Cutting planes from counting electrons and coupling spins: 7 electrons in 6 orbitals of ON···H···H with H1 1.29 Å from N and 1.01 Å from H4

The reacting complex ON···H···H, with H1 1.29 Å from N and 1.01 Å from H4, in a straight line. It lies in the xy plane. Bond lengths in Å: N–O 1.20. We keep 7 electrons in 6 localized ROHF/6-31G* orbitals of the doublet, and freeze the other 10. Filled in the mean field: 1 = sp(N), 2 = πz(N–O), 3 = σ(N–H1–H4). Half filled: 4 = p(N) − p(O) − s(H4). Empty: 5 = πz*(N–O), 6 = σ*(N–H1–H4).

H = Σ h_pq E_pq + ½ Σ (pq|rs)(E_pq E_rs − δ_qr E_ps), where E_pq = a_p†a_q + b_p†b_q, and a and b annihilate up and down electrons. Our bounds are for this finite model, defined by these rounded integrals, with h_pq = h_qp, (pq|rs) = (qp|rs) = (rs|pq) and all others zero. Repulsion integrals under 8 were replaced by their mean field. All energies are in millihartree.
h11 = −3640, h22 = −3050, h33 = −2688, h44 = −2912, h55 = −2986, h66 = −2131, h13 = −252, h14 = −30, h16 = −220, h25 = −356, h34 = −447, h36 = 173, h46 = −321
(11|11) = 760, (11|22) = 436, (11|33) = 356, (11|44) = 530, (11|55) = 562, (11|66) = 408, (22|22) = 595, (22|33) = 266, (22|44) = 442, (22|55) = 568, (22|66) = 292, (33|33) = 542, (33|44) = 364, (33|55) = 297, (33|66) = 557, (44|44) = 496, (44|55) = 492, (44|66) = 399, (55|55) = 616, (55|66) = 337, (66|66) = 610
(12|12) = 33, (13|13) = 25, (14|14) = 84, (15|15) = 81, (16|16) = 37, (24|24) = 12, (25|25) = 181, (34|34) = 85, (36|36) = 132, (45|45) = 20, (46|46) = 73, (56|56) = 9
(11|13) = 30, (11|14) = −33, (11|16) = 93, (11|25) = 160, (11|34) = 131, (11|36) = −22, (11|46) = 109, (22|13) = 16, (22|14) = −12, (22|16) = 39, (22|25) = −66, (22|34) = 86, (22|36) = −12, (22|46) = 83, (33|13) = 19, (33|14) = 57, (33|16) = −14, (33|25) = 49, (33|34) = −36, (33|36) = −56, (33|46) = −43, (44|13) = 19, (44|16) = 43, (44|25) = 54, (44|34) = 83, (44|46) = 75, (55|13) = 23, (55|14) = −16, (55|16) = 64, (55|25) = 26, (55|34) = 109, (55|36) = −12, (55|46) = 103, (66|13) = 29, (66|14) = 62, (66|25) = 65, (66|34) = −14, (66|36) = −71, (66|46) = −32
(12|15) = 51, (12|56) = 11, (13|14) = 34, (13|16) = 15, (13|25) = 9, (13|34) = 24, (13|36) = −29, (13|46) = 16, (14|16) = 13, (14|34) = −10, (14|36) = −9, (14|46) = −11, (15|26) = 10, (15|56) = 18, (16|25) = 29, (16|34) = 34, (16|46) = 37, (25|34) = 31, (25|46) = 25, (34|36) = −35, (34|46) = 70, (35|45) = 8, (36|46) = −18

How far can a lower bound on the energy E of the lowest doublet be raised by linear inequalities that can be derived by hand, with no new matrix conditions? The variational 2-RDM (two-electron reduced density matrix) lower bound, or bootstrap, is a semidefinite program. Its unknowns are the one- and two-body moments (expectation values), and it minimizes ⟨H⟩ under conditions that the true state meets. The moments that it finds, the minimizer, need not be those of any state. They can be taken real, and averaged over spin rotations and the changes of orbitals' signs that leave H unchanged. For an open shell, averaging over rotations makes the program smaller but the bound weaker. We start with the sum rules ⟨N⟩ = 7, ⟨E_pq N⟩ = 7⟨E_pq⟩ and ⟨S²⟩ = ¾, and with ⟨O†O⟩ ≥ 0 for every O that removes two electrons (the P condition), adds two (Q) or moves one (G). At each step we try several further conditions, and keep the cheapest that gains at least nine tenths as much as the best.

For orbital 1, say, α1 = a1†a1, β1 = b1†b1, α1′ = 1 − α1, n1 = E11, m1 = 2 − n1, q1 = n1 − 1, S1 is its spin, and s1 and d1 project on single and double occupation. A configuration lists the number of electrons in each orbital. The upper bound comes from a trial state, here the lowest doublet eigenvector, at −13240.427. Its main configurations, with their weights rounded down, are 222100 91.6%, 202120 4.5%, 221101 1.3%, 220102 0.77%, 022120 0.30%, 221200 0.24%. Numbers are computed in floating point unless they are called proved. Proved bounds are rounded outwards. Unproved energies and gains can be off by 1 in their last digit, as we round them so that they add up. Working uses the printed numbers, an expectation value given without working uses the unrounded moments, and a 0 may be a small number rounded.

Step 1. P, Q and G give −13253.193, which leaves a gap of 12.766. We show a few of the moments, rounded, in units of 10⁻³. We mostly pick ones that differ a lot from the trial state's, or that a test below depends on.
moment | meaning | trial state | minimizer
d5 | πz*(N–O) doubly occupied | 50 | 55
s4 | orbital 4 singly occupied | 992 | 948
m3n6 | holes in σ(N–H1–H4) times electrons in σ*(N–H1–H4) | 52 | 72
S1·S5 | spin correlation of sp(N) and πz*(N–O) | 0 | 1
S3·S4 | spin correlation of σ(N–H1–H4) and orbital 4 | −7 | −18
S4·S5 | spin correlation of orbital 4 and πz*(N–O) | 0 | 31
E63² | a pair from σ(N–H1–H4) to σ*(N–H1–H4) | −177 | −210
Against the trial state, the minimizer changes the terms of H that move no electrons by +17.07. Among the others, it saves most on moving a pair from σ(N–H1–H4) to σ*(N–H1–H4) (−4.26), then a pair from sp(N) to πz*(N–O) (−3.43), then an electron from σ(N–H1–H4) to orbital 4 (−2.65).

To find the numbered tests, we scan thousands of simple inequalities at the minimizer, and pick a few that it breaks, favouring short ones with a large estimated gain. For contrast, we sometimes add one that it meets.

(1) Let F be the part of H on πz(N–O), orbital 4 and πz*(N–O), with the mean field of electrons outside (2 in orbital 1, 2 in orbital 3), which makes h22 = −1679, h44 = −1293, h55 = −1349, h24 = 0, h25 = 11 and h45 = 0.
Diagonalizing it for each number of electrons and spin that can occur there, and rounding down to eighths, shows that F is at least: (0, 0) 0, (1, ½) −1679.375, (2, 0) −2822.625, (2, 1) −2641, (3, ½) −3225.875, (3, 3/2) −3032, (4, 0) −3148.75, (4, 1) −3107.625, (5, ½) −2552.75, (6, 0) −1353.
With X = n2 + n4 + n5 − 3 and T = S2 + S4 + S5, it follows that F ≥ L = −3275.75 − 207 X + 245 X² + 65 T². This is a subsystem constraint.
As plain numbers, the minimizer has ⟨F⟩ = −3216.95, ⟨X⟩ = 0.0288, ⟨X²⟩ = 0.0406 and ⟨T²⟩ = 0.819, so ⟨F − L⟩ = −3216.95 + 3275.75 + 207(0.0288) − 245(0.0406) − 65(0.819) ≈ 1.58, so it holds. The trial state gives 3.56.

(2) The spin of orbital 4 can couple to πz*(N–O) only while that holds one electron, and S4·S5 is −¾ in a singlet and ¼ in a triplet. So S4·S5 ≤ ¼ s5.
⟨¼ s5 − S4·S5⟩ = ¼(32) − 31 = −23, which is impossible. The trial state gives 1.

(3) While πz*(N–O) holds one electron, the other orbitals have spin 0 or 1, to make ½ in all. Then S5·S = ½(S² + S5² − (S − S5)²) is ¾ or −¼. So S5·S ≤ ¾ s5.
⟨S5·S⟩ = ⟨¾ s5 + S1·S5 + S2·S5 + S3·S5 + S4·S5 + S5·S6⟩ = ¾(32) + 1 + (−2) + (−4) + 31 + (−4) = 46
⟨¾ s5 − S5·S⟩ = ¾(32) − 46 = −22, which is impossible. The trial state gives 2.8.

(4) X = α4 + α6 − α3′ takes integer values, so X(X − 1) ≥ 0.
⟨½X(X − 1)⟩ = ⟨α3′ − α3′α4 − α3′α6 + α4α6⟩ = 24 − 21 − 18 + 4 = −11, which is impossible. The trial state gives 1.2.

A condition's cost is its number of Lagrange multipliers: one for an equation or inequality, and r(r + 1)/2 for each spin block with r rows, which makes 2034 for P, Q and G. Its gain is the rise in the bound when we add it and solve again.
condition | cost | gain
(2) alone | 1 | 0.751
(3) alone | 1 | 0.757
(4) alone | 1 | 1.742
(3) for every choice of orbitals | 6 | 1.511
(4) for every choice of orbitals | 20 | 1.754
(2) for every choice of orbitals | 30 | 1.269
We keep (4) alone, and the gap falls to 11.024.

Step 2. The unit is now 10⁻⁴.
moment | meaning | trial state | minimizer
d5 | πz*(N–O) doubly occupied | 505 | 549
s4 | orbital 4 singly occupied | 9916 | 9648
m3n6 | holes in σ(N–H1–H4) times electrons in σ*(N–H1–H4) | 520 | 668
S4·S5 | spin correlation of orbital 4 and πz*(N–O) | −1 | 283
E63² | a pair from σ(N–H1–H4) to σ*(N–H1–H4) | −1774 | −2069

(5) W = S3·S5 − 3 S4·S5 vanishes unless πz*(N–O) has an unpaired electron. If only orbital 3 has one too, W ≥ −¾, and if only 4 has, W ≥ −¾. If both have, W is −½ in the quartet and ½ ± ½√13 in the doublets. So, rounding down, W ≥ −(11/8) s5.
⟨(11/8) s5 + S3·S5 − 3 S4·S5⟩ = (11/8)(327) + (−97) − 3(283) ≈ −496, which is impossible. The trial state gives 54.

(6) X = β1′ + α3′ + β3′ − α6 − β6 takes integer values, so X(X − 1) ≥ 0.
⟨½X(X − 1)⟩ = ⟨α6 + β6 + β1′α3′ + β1′β3′ − β1′α6 − β1′β6 + α3′β3′ − α3′α6 − β3′α6 − α3′β6 − β3′β6 + α6β6⟩ = 196 + 196 + 50 + 37 − 72 − 78 + 156 − 161 − 173 − 173 − 161 + 146 = −37, which is impossible. The trial state gives 26.6. Mixing in 37/63.6 ≈ 58% of the trial state would repair it, so alone it can close at most that much of the gap.

(7) Let T = S2 + S5, the spin of πz(N–O) and πz*(N–O), and R = S − T. They must couple to spin ½, so T·S = ½(S² + T² − R²) is 0 if T² = 0, and otherwise has these ranges: T² = ¾, −¼ to ¾; T² = 2, −½ to 1. So T² − T·S ≥ 0.
⟨T·R⟩ = ⟨S1·S2 + S2·S3 + S2·S4 + S2·S6 + S1·S5 + S3·S5 + S4·S5 + S5·S6⟩ = −15 + (−4) + (−12) + 3 + 11 + (−97) + 283 + (−42) = 127
With T·S = T² + T·R, ⟨T² − T·S⟩ = ⟨−T·R⟩ = −127, which is impossible. The trial state gives 8.

condition | cost | gain
(5) alone | 1 | 0.167
(6) alone | 1 | 0.142
(7) alone | 1 | 0.388
(5), (6) and (7) | 3 | 0.589
(3) for every choice of orbitals | 6 | 0.231
(7) for every choice of orbitals | 15 | 0.507
(2) for every choice of orbitals | 30 | 0.517
(6) for every choice of orbitals | 60 | 0.142
(5) for every choice of orbitals | 120 | 0.270
The last addition has cut the gain of (3) for every choice of orbitals from 1.511 to 0.231. We keep (5), (6) and (7), and the gap falls to 10.435.

Step 3.
moment | meaning | trial state | minimizer
q4 | excess electrons in orbital 4 | 53 | −46
m2q4 | holes in πz(N–O) times excess electrons in orbital 4 | 6 | 275
m3n5 | holes in σ(N–H1–H4) times electrons in πz*(N–O) | 51 | 690
S4·S5 | spin correlation of orbital 4 and πz*(N–O) | −1 | 136
E63² | a pair from σ(N–H1–H4) to σ*(N–H1–H4) | −1774 | −2072

(8) X = α4 + β4 − β1′ − β2′ takes integer values, so X(X − 1) ≥ 0.
⟨½X(X − 1)⟩ = ⟨β1′ + β2′ + β1′β2′ − β1′α4 − β1′β4 − β2′α4 − β2′β4 + α4β4⟩ = 127 + 512 + 33 − 91 − 96 − 336 − 313 + 90 = −74, which is impossible. The trial state gives 56. So alone it can close at most 74/130 ≈ 57% of the gap.

condition | cost | gain
(8) alone | 1 | 0.079
(3) for every choice of orbitals | 6 | 0.000
(2) for every choice of orbitals | 30 | 0.140
(8) for every choice of orbitals | 60 | 0.082
We keep (2) for every choice of orbitals, and the gap falls to 10.295.

In one more step we solve with 3 conditions, but the one that we would keep narrows the gap by under 1%. We stop without it.

Erdahl's T1 condition is ⟨O†O + OO†⟩ ≥ 0 for any sum O of products of three annihilators. The three-body terms cancel. T2 is like T1, but for products of a creator followed by two annihilators. T2′ extends T2 by letting each of its two squares add its own single annihilators, on any of the same orbitals, to O.
These three additions cost 34, and close 19% of the gap. Leaving out each addition in turn would lose 0.465, 0.212 and 0.140. For comparison, P, Q and G would leave 4.955 with all of T1 at a cost of 2695, or 0.348 with all of T2′ at a cost of 30201. On top of all of T2′, our inequalities would add next to nothing.

For the member of the multiplet with Sz = S, which S₊ annihilates, instead of the average over rotations, P, Q and G alone would cost 5772 and leave an energy gap of 5.389.

For the conditions that we kept, the Lagrange multipliers write H as a constant plus terms with nonnegative expectation values (a sum-of-squares certificate, too long to print). Rounding them and the trial state, checking in exact arithmetic and rounding the result outwards proves −13250.723 ≤ E ≤ −13240.427.
Evaluating the certificate in the trial state shows where the remaining gap is, rounded so as to add up: 1.116 in P, 2.692 in Q, 5.986 in G, 0.265 in (4), 0.183 in (5), (6) and (7) and 0.053 in (2) for every choice of orbitals.